Bounds on the lowest ²E₁′ and ⁴A₂′ levels of three electrons on six charges 2/3 (centred pentagon, R = 2.5 bohr)

Three electrons move in the continuum around fixed point charges: X(2), X(3), X(4), X(5) and X(6) go round a regular pentagon, at a distance R from X(1) at its centre, where R = 2.5. In atomic units Ĥ = h₁ + h₂ + h₃ + 1/r₁₂ + 1/r₁₃ + 1/r₂₃, with h = −∇²/2 − (2/3)/r_X(1) − (2/3)/r_X(2) − (2/3)/r_X(3) − (2/3)/r_X(4) − (2/3)/r_X(5) − (2/3)/r_X(6). Energies omit the Coulomb energy among the centres, 5·(4/9)/2.5 + 5·(4/9)/2.939 + 5·(4/9)/4.755 ≈ 2.112. The point group is D5h, with X(1) at (0, 0, 0) and X(2) at (2.50, 0, 0) and the others placed by symmetry. In each of the sectors ²E₁′ (transforming like x) and ⁴A₂′, the levels are E₀ ≤ E₁ ≤ …, with each multiplet counted once. Enclose E₀.

Bounds are rounded outwards (lower ones and ρ down, upper ones up). Percentage gaps come from the printed numbers.

The simplest bound unites the centres. With the hydrogen-like g_A = −∇²/2 − 4/r_A, h = (1/6)g_X(1) + (1/6)g_X(2) + (1/6)g_X(3) + (1/6)g_X(4) + (1/6)g_X(5) + (1/6)g_X(6), so dropping the repulsion and filling each g's shells gives at least −18 for doublets (1s² 2s) and −12 for quartets (1s 2s 2p). The states of h below −0.367 are counted by the eigenvalues above 1 of its Birman–Schwinger kernel. Expanding that in 1224 Sturmians, with a bound on the rest, shows that eigenvalue number 29 is at most 0.983, so there are only 28: 5×a₁′ + 4×e₁′ + 3×a₂″ + 3×e₂′ + 2×e₁″ + e₂″. Gaussian orbitals |i⟩ approximate those, and e₂′ + e₁′ + a₁′ + e₁″ more allow for correlation. Bounds on their residuals prove h ≥ Σ eᵢ|i⟩⟨i| − 0.367(1 − P), where P projects on all 35. These are the main ones used below, with their radius about the centre of charge, their mean inverse distance from each kind of centre (which shows where they sit) and their e:

orbital | √⟨r²⟩ | ⟨1/r_X(1)⟩ | ⟨1/r_X(2)⟩ | e
1a₁′ | 1.92 | 0.79 | 0.41 | −1.5303
1e₁′ | 2.71 | 0.44 | 0.42 | −1.1921
1a₂″ | 2.91 | 0.43 | 0.31 | −0.9311
2a₁′ | 3.21 | 0.60 | 0.35 | −0.9188
1e₂′ | 3.2 | 0.35 | 0.40 | −0.8985
1e₁″ | 3.9 | 0.30 | 0.27 | −0.6843
2e₁′ | 5.0 | 0.28 | 0.24 | −0.6134

Without repulsion a configuration has its bare energy, the sum of its e. Bazley's projection restores part of the repulsion: by Cauchy–Schwarz, 1/r₁₂ is at least the operator that is (Q r₁₂ Q)⁻¹ on a set Q of orbital pairs and 0 elsewhere. One use of it is to split Ĥ into pairs, as half the sum of hᵢ + hⱼ + 2/rᵢⱼ. Each term is then above −2.150 (³E₁′) as a triplet and −2.281 (¹A₁′) as a singlet. That gives (3/4)(−2.150 − 2.281) ≥ −3.324 for doublets, which have on average 3/2 pairs of each kind, and (3/2)(−2.150) ≥ −3.225 for quartets, whose three pairs are all triplets. With the three projected repulsions kept together, a state with an electron outside P is only known to lie above the other two electrons' bound plus that electron's −0.367. That is a ceiling on the bounds, at −2.626 − 0.367 = −2.993 for doublets and −2.422 − 0.367 = −2.789 for quartets. With all pairs in Q, the sectors with the lowest bounds are:

sector | lowest configuration | bare | configurations | E₀ ≥
²E₁′ | (1a₁′)² 1e₁′ | −1.5303 − 1.5303 − 1.1921 = −4.2527 | 1505 | −3.194
²E₂′ | (1a₁′)² 1e₂′ | −1.5303 − 1.5303 − 0.8985 = −3.9591 | 1490 | −3.010
²A₂″ | (1a₁′)² 1a₂″ | −1.5303 − 1.5303 − 0.9311 = −3.9917 | 742 | ceiling
²A₁′ | (1a₁′)² 2a₁′ | −1.5303 − 1.5303 − 0.9188 = −3.9794 | 819 | ceiling
²A₂′ | 1a₁′ (1e₁′)² | −1.5303 − 1.1921 − 1.1921 = −3.9145 | 695 | ceiling
⁴A₂′ | 1a₁′ (1e₁′)² | −1.5303 − 1.1921 − 1.1921 = −3.9145 | 358 | −3.044
⁴E₂′ | 1a₁′ 1e₁′ 1e₂′ | −1.5303 − 1.1921 − 0.8985 = −3.6209 | 663 | −2.815
⁴E₁′ | 1a₁′ 1e₁′ 2a₁′ | −1.5303 − 1.1921 − 0.9188 = −3.6412 | 671 | −2.802
⁴E₁″ | 1a₁′ 1e₁′ 1a₂″ | −1.5303 − 1.1921 − 0.9311 = −3.6535 | 641 | −2.797
⁴A₂″ | 1a₁′ 1e₁′ 1e₁″ | −1.5303 − 1.1921 − 0.6843 = −3.4067 | 328 | ceiling

The next bare energies in ²E₁′ are (1a₁′)² 2e₁′ at −3.6740, 1a₁′ 1e₁′ 2a₁′ at −3.6412 and 1a₁′ 1e₁′ 1e₂′ at −3.6209. The next bare energies in ⁴A₂′ are 1a₁′ 1e₁′ 2e₁′ at −3.3358, 1a₁′ (1e₂′)² at −3.3273 and (1e₁′)² 2a₁′ at −3.3030. With Q limited to pairs of the lowest orbitals (30 s in all), the ceiling and the first two levels' bounds are:

orbitals | ²E₁′ ceiling | E₀ ≥ | E₁ ≥ | ⁴A₂′ ceiling | E₀ ≥ | E₁ ≥
3 | −3.015 | −3.359 | −3.339 | −2.829 | −3.328 | −3.075
4 | −3.013 | −3.359 | −3.339 | −2.817 | −3.328 | −3.075
5 | −3.002 | −3.332 | −3.328 | −2.800 | −3.328 | −3.073
9 | −3.002 | −3.248 | −3.209 | −2.797 | −3.055 | −3.043
14 | −3.000 | −3.205 | −3.098 | −2.793 | −3.051 | −2.892
20 | −2.997 | −3.202 | −3.096 | −2.792 | −3.050 | −2.891
28 | −2.997 | −3.200 | ceiling | −2.791 | −3.048 | ceiling
32 | −2.995 | −3.196 | ceiling | −2.790 | −3.044 | ceiling
35 | −2.993 | −3.194 | ceiling | −2.789 | −3.044 | ceiling

For a normalized ψ of K symmetrized correlated Gaussians, λ = ⟨Ĥ⟩ is an upper bound and r = (Ĥ − λ)ψ is the residual. If λ < ρ ≤ E₁, then (Ĥ − E₀)(Ĥ − ρ) ≥ 0, which gives Temple's E₀ ≥ λ − ‖r‖²/(ρ − λ). Even with half its kinetic energy, h is certified to stay above −1.84. So with T the electrons' kinetic energy and any s > 0, Ĥ + c ≥ (T + s)/2 for c = 5.52 + s/2. Dividing the product by Ĥ + c discounts the residual's short wavelengths, and gives the weighted bound E₀ ≥ λ − μ(ρ + c)/(ρ − λ) for a certified μ ≥ 2⟨r|(T + s)⁻¹|r⟩. Both norms are rounded up far enough to cover the rounding of λ.

²E₁′ has ρ = −2.993, s = 1 and c = 6.02:

K | λ | ‖r‖² | μ | Temple's bound | weighted bound | seconds
1 | −3.069 | 0.407 | 0.148 | −8.43 | −8.964 | 0.1
2 | −3.112 | 0.359 | 0.0956 | −6.13 | −5.544 | 0.3
4 | −3.137 | 0.298 | 0.0557 | −5.21 | −4.308 | 0.7
8 | −3.158 | 0.195 | 0.0262 | −4.34 | −3.639 | 2.0
16 | −3.167 | 0.152 | 0.0134 | −4.041 | −3.401 | 5.4
32 | −3.1721 | 0.0929 | 0.00480 | −3.691 | −3.2533 | 23
64 | −3.1738 | 0.0561 | 0.00169 | −3.485 | −3.2021 | 97

In the last row ρ − λ = 0.1808, so the weighted bound subtracts 0.00169·3.027/0.1808 ≤ 0.0283.

⁴A₂′ has ρ = −2.789, s = 1 and c = 6.02:

K | λ | ‖r‖² | μ | Temple's bound | weighted bound | seconds
1 | −2.972 | 0.334 | 0.0919 | −4.80 | −4.595 | 0.1
2 | −3.005 | 0.264 | 0.0450 | −4.23 | −3.679 | 0.3
4 | −3.021 | 0.186 | 0.0208 | −3.823 | −3.311 | 0.8
8 | −3.028 | 0.147 | 0.0103 | −3.644 | −3.168 | 2.3
16 | −3.0327 | 0.0795 | 0.00285 | −3.359 | −3.0705 | 8.2
32 | −3.0337 | 0.0495 | 0.000936 | −3.236 | −3.0461 | 26
64 | −3.03407 | 0.0256 | 0.000254 | −3.139 | −3.03742 | 100

In the last row ρ − λ = 0.24507, so the weighted bound subtracts 0.000254·3.231/0.24507 ≤ 0.00335.

Here are the lower bounds together. In brackets is each one's gap to the best upper bound, relative to the ionization energy (the ion's ground energy, from a separate trial function, less this level's upper bound: −2.614 + 3.173 = 0.559 for ²E₁′) and the mean electron repulsion (0.807 for ⁴A₂′).

method | ²E₁′ | ⁴A₂′
united centres | −18 (2652%) | −12 (1111%)
bare | −4.2527 (193%) | −3.9145 (109%)
pairs | −3.324 (27%) | −3.225 (24%)
Bazley, 35 orbitals | −3.194 (3.6%) | −3.044 (1.2%)
Temple | −3.485 (56%) | −3.139 (13%)
weighted | −3.2021 (5.1%) | −3.03742 (0.42%)
E₀ ∈ | [−3.194, −3.1738] | [−3.03742, −3.03407]

⁴A₂′ − ²E₁′ is in [0.13638, 0.15993], and the first row whose bound on ⁴A₂′ proves that order is "Bazley, 35 orbitals". Adding at most 2.113 for the centres puts ²E₁′ below −1.060, at least 0.393 below separated centres with one 1s electron on a charge 2/3, one 1s electron on another charge 2/3 and one 1s electron on another charge 2/3 (−2/9 − 2/9 − 2/9 = −2/3), which is not the only way to break up. Adding at most 2.113 for the centres puts ⁴A₂′ below −0.921, at least 0.254 below separated centres with one 1s electron on a charge 2/3, one 1s electron on another charge 2/3 and one 1s electron on another charge 2/3. The lowest doublet is ²E₁′, as the same methods give ²E₂′ ≥ −3.010 and at least −2.993 in every other sector. The lowest quartet is ⁴A₂′, as the same methods give ⁴E₂′ ≥ −2.815, ⁴E₁′ ≥ −2.802, ⁴E₁″ ≥ −2.797 and at least −2.789 in every other sector. The last trial functions have these means, which are not bounds (Σ runs over the electrons or their pairs, and equivalent centres are averaged):

state | kinetic energy | r₁₂ | Σ1/rᵢⱼ | Σ1/r_X(1) | Σ1/r_X(2)
²E₁′ | 0.943 | 3.85 | 0.931 | 1.618 | 1.191
⁴A₂′ | 1.102 | 4.18 | 0.807 | 1.431 | 1.197